Closed-form bounds for hexacene in the Hubbard model

The molecule is C₂₆H₁₆, with the SMILES c1ccc2cc3cc4cc5cc6ccccc6cc5cc4cc3cc2c1. Its 26 carbons, numbered in that order, have one π orbital each, and the 31 bonds are 1–2–…–26, 1–26, 4–25, 6–23, 8–21, 10–19 and 12–17. The Hamiltonian is H = −t Σ hᵢⱼ + U Σ nᵢ↑nᵢ↓, where hᵢⱼ = Σσ (c†ᵢσ cⱼσ + h.c.) hops along a bond. Here t = 1 and U = 12, so energies are in units of t.

We bracket E₀, the lowest energy of this finite lattice model with 26 π electrons, from the bond graph and its spectrum. Working figures are rounded, while bounds come from interval arithmetic.

Bounds are rounded outwards (lower ones down, upper ones up), and working figures to the nearest. Gaps and percentages come from the printed bounds, and a percentage after “at least” is rounded down.

The graph is bipartite, with the 13 atoms 1, 3, 5, 7, 9, 11, 13, 15, 17, 19, 21, 23 and 25 on one sublattice and 13 on the other, so by Lieb's theorem the ground state has spin 0. Its adjacency matrix A has no zero eigenvalues, and the eigenvalues are ±x, where y = x² solves y¹³ − 31y¹² + 419y¹¹ − … − 49 = 0. So x = 2.512943, 2.370021, 2.141658, 1.843487, 1.512943, 1.501509, 1.370021, 1.169375, 1.141658, 1, 0.843487, 0.501509 and 0.169375. Dropping the repulsion gives E₀ ≥ −2Σx ≥ −36.156.

At half filling the repulsion equals 6Σ(nᵢ − 1)². Shared equally among each atom's bonds, it leaves 31 dimers, whose lowest states are singlets at w/2 − √(w²/4 + 4), with w the mean of 12/degree over the two ends.

degrees | bonds | w | energy ≥
2 and 2 | 6 | 6 | −0.6056
2 and 3 | 20 | 5 | −0.7016
3 and 3 | 5 | 4 | −0.8285

These add up to −21.8081. Give each atom all of its repulsion and half of each hop. Its d neighbours act as one orbital with hopping √d/2, so that star's lowest energy is 3 − √(9 + d). With 16 of degree 2 and 10 of degree 3, E₀ ≥ −16×0.3167 − 10×0.4642 = −9.7092.

Langer and Mattis's bound splits H − 78 by spin, into two copies of Tσ + 3Σsᵢ(nᵢσ − ½), where Tσ is one spin's hopping and sᵢ = 2nᵢ,−σ − 1 = ±1 is conserved. With s the diagonal matrix of those signs, each is at least −½tr√(A² + 9 − 3(As + sA)). Changing sign on one sublattice reverses only the last term, so by concavity it can be dropped:
E₀ ≥ 78 − tr√(A² + 9) ≈ 78 − 2(3.9134 + 3.8232 + 3.6860 + 3.5211 + 3.3599 + 3.3548 + 3.2980 + 3.2199 + 3.2099 + 3.1623 + 3.1163 + 3.0416 + 3.0048) = −9.4224, and the certified bound is E₀ ≥ −9.423.

For upper bounds, let the two spins fill the negative levels of −A with opposite staggered potentials ±Δ. At Δ = 5.8, with ω = √(x² + Δ²), each eigenvalue ±x contributes −x²/ω to the hopping energy and Δ/ω to the total staggered moment.

x | eigenvalues | ω | x²/ω | Δ/ω
2.512943 | 2 | 6.320987 | 0.999034 | 0.917578
2.370021 | 2 | 6.265541 | 0.896491 | 0.925698
2.141658 | 2 | 6.182774 | 0.741851 | 0.938090
1.843487 | 2 | 6.085922 | 0.558411 | 0.953019
1.512943 | 2 | 5.994080 | 0.381876 | 0.967621
1.501509 | 2 | 5.991204 | 0.376307 | 0.968086
1.370021 | 2 | 5.959611 | 0.314946 | 0.973218
1.169375 | 2 | 5.916708 | 0.231115 | 0.980275
1.141658 | 2 | 5.911293 | 0.220490 | 0.981173
1.000000 | 2 | 5.885576 | 0.169907 | 0.985460
0.843487 | 2 | 5.861013 | 0.121390 | 0.989590
0.501509 | 2 | 5.821642 | 0.043203 | 0.996282
0.169375 | 2 | 5.802473 | 0.004944 | 0.999574

The hopping energy is −10.119930, and the moment per atom is m = 0.9673588. Each atom's double occupancy is (1 − mᵢ²)/4, and uneven moments only lower the total, so this spin-density wave's repulsion is at most 78(1 − m²) ≈ 5.008922, and E₀ ≤ −5.111. A self-consistent unrestricted determinant reaches −5.114.

A product of singlets puts the six-electron ground state on the hexagons {1, 2, 3, 4, 25, 26}, {6, 7, 8, 21, 22, 23} and {10, 11, 12, 17, 18, 19} (at most −1.3998 each) and the two-electron one on 13–14 and 15–16 (6 − √40 = −0.3246 each), and leaves one electron on each of atoms 5, 9, 20 and 24. The other 11 bonds average to zero, so E₀ ≤ −4.848.

With the unrestricted determinant, −9.423 ≤ E₀ ≤ −5.114, a gap of 84% of that state's binding energy from separate atoms. A matrix-product state of bond dimension 200 reaches −6.613, so at least 34% of that gap is on the upper side. Redoing the closed-form constructions at other U, with Δ retuned (to 0, the free determinant, for U ≤ 1), gives:

U | E₀ ≥ | ≤ spin-density wave | ≤ product of singlets | gap to the best of these
0.5 | −33.141 | −32.905 | −25.356 | 0.72%
1 | −30.522 | −29.655 | −22.926 | 2.9%
2 | −26.162 | −23.208 | −18.700 | 13%
4 | −19.927 | −14.195 | −12.662 | 40%
8 | −12.983 | −7.566 | −7.088 | 72%
16 | −7.331 | −3.851 | −3.673 | 90%